Sharing the kinetic energy among the terms of the Cornell potential for charmonium

In the continuum in three dimensions, H = −0.625∇² + V(r), in GeV and GeV⁻¹, for two quarks of mass 1.6, with V(r) = −0.4/r + 0.15r. Bound the lowest level E for ℓ = 0, ℓ = 1 and ℓ = 3 by splitting H into two one-term problems. Errors, in brackets, are relative to the kinetic energy.

Bounds are rounded outwards (lower ones down, upper ones up), and the scaled levels ε are rounded down. Errors come from the printed numbers.

Give each term a share x of T = −0.625∇². The lowest level of a sum is at least the sum of the lowest levels, which by scaling are 0.256ε/x for −0.4/r and 0.625·0.24^(2/3) x^(1/3) ε for 0.15r. Each ε is the level for coefficients of unit size. It depends on λ, where the centrifugal term is (λ² − ¼)/r². For −1/r, ε = −1/(1 + 2λ)². Validated node counts bound ε from below in the other cases. The best shares make ⟨T⟩ equal in the pieces' own ground states. Next, λ²/r² can have its own shares y, so that a piece's kinetic part is proportional to x(−d²/dr² − 1/(4r²)) + yλ²/r², and its own λ is λ√(y/x). The best y make the pieces agree on ⟨1/r²⟩ too. Moments are uncertified, as is a piece's slack, which is its energy in the true state minus its lowest level. Errors are measured from the middle of the true level's interval.

For ℓ = 0, λ = 0.5, and the true level has 0.329753 < E < 0.329754, ⟨T⟩ ≈ 0.287 and ⟨1/r²⟩ ≈ 0.770. With ε = −0.25 and 2.3381, equal shares give −0.12800 + 0.44793, or E ≥ 0.3199 (3.4%), and ⟨T⟩ ≈ 0.256 and 0.299. Shares 0.472 and 0.528 give −0.13559 + 0.45614, or E ≥ 0.3205 (3.2%), with ⟨T⟩ ≈ 0.287 and 0.288, and ⟨1/r²⟩ ≈ 0.919 and 0.665. With both kinds of share:
term | x | y | own λ | ε | level | ⟨1/r²⟩ | share of slack
−0.4/r | 0.35 | 0.625 | 0.66815 | −0.183207 | −0.13400 | 0.785 | 66%
0.15r | 0.65 | 0.375 | 0.37978 | 2.20093 | 0.46018 | 0.785 | 34%
This sums to E ≥ 0.3261 (1.3%), so y removes 61% of the error. The radial function exp(−½(r/b)²) has ⟨H⟩ ≈ 0.9375/b² − 0.451352/b + 0.169257b. At b = 1.84 that is 0.27691 − 0.24530 + 0.31143, so E ≤ 0.344 (5.0%). The radial function exp(−½(r/b)^1.4) has ⟨H⟩ ≈ 0.4475821/b² − 0.331531/b + 0.246971b. At b = 1.25 that is 0.286453 − 0.265225 + 0.308714, so E ≤ 0.32995 (0.068%).

For ℓ = 1, λ = 1.5, and the true level has 0.67799017 < E < 0.67799018, ⟨T⟩ ≈ 0.319 and ⟨1/r²⟩ ≈ 0.148. With ε = −0.0625 and 3.36125, equal shares give −0.0320 + 0.6439, or E ≥ 0.611 (21%), and ⟨T⟩ ≈ 0.0640 and 0.429. Shares 0.224 and 0.776 give −0.07143 + 0.74555, or E ≥ 0.6741 (1.2%), with ⟨T⟩ ≈ 0.319 and 0.320, and ⟨1/r²⟩ ≈ 0.170 and 0.144. With both kinds of share:
term | x | y | own λ | ε | level | ⟨1/r²⟩
−0.4/r | 0.11 | 0.277 | 2.3803 | −0.0301342 | −0.070131 | 0.149
0.15r | 0.89 | 0.723 | 1.3520 | 3.22027 | 0.747670 | 0.149
This sums to E ≥ 0.67753 (0.14%), so y removes 88% of the error. The radial function r exp(−½(r/b)^1.6) has ⟨H⟩ ≈ 0.91316952/b² − 0.23618509/b + 0.294688604b. At b = 1.69 that is 0.31972603 − 0.13975449 + 0.49802374, so E ≤ 0.6779953 (0.0016%).

For ℓ = 3, λ = 3.5, and the true level has 1.1385294 < E < 1.1385295, ⟨T⟩ ≈ 0.434 and ⟨1/r²⟩ ≈ 0.0457. With ε = −0.015625 and 5.05092, equal shares give −0.0080 + 0.9676, or E ≥ 0.959 (41%), and ⟨T⟩ ≈ 0.0160 and 0.645. Shares 0.0959 and 0.9041 give −0.04171 + 1.17886, or E ≥ 1.1371 (0.33%), with ⟨T⟩ ≈ 0.435 and 0.435, and ⟨1/r²⟩ ≈ 0.0497 and 0.0454. With both kinds of share:
term | x | y | own λ | ε | level | ⟨1/r²⟩
−0.4/r | 0.038 | 0.108 | 5.9005 | −0.00610258 | −0.0411121 | 0.0458
0.15r | 0.962 | 0.892 | 3.3703 | 4.9505 | 1.1795824 | 0.0457
This sums to E ≥ 1.138470 (0.014%), so y removes 96% of the error. The radial function r³ exp(−½(r/b)^1.7) has ⟨H⟩ ≈ 1.7577139/b² − 0.164997/b + 0.390828633b. At b = 2.01 that is 0.4350669 − 0.0820881 + 0.7855656, so E ≤ 1.138545 (0.0036%).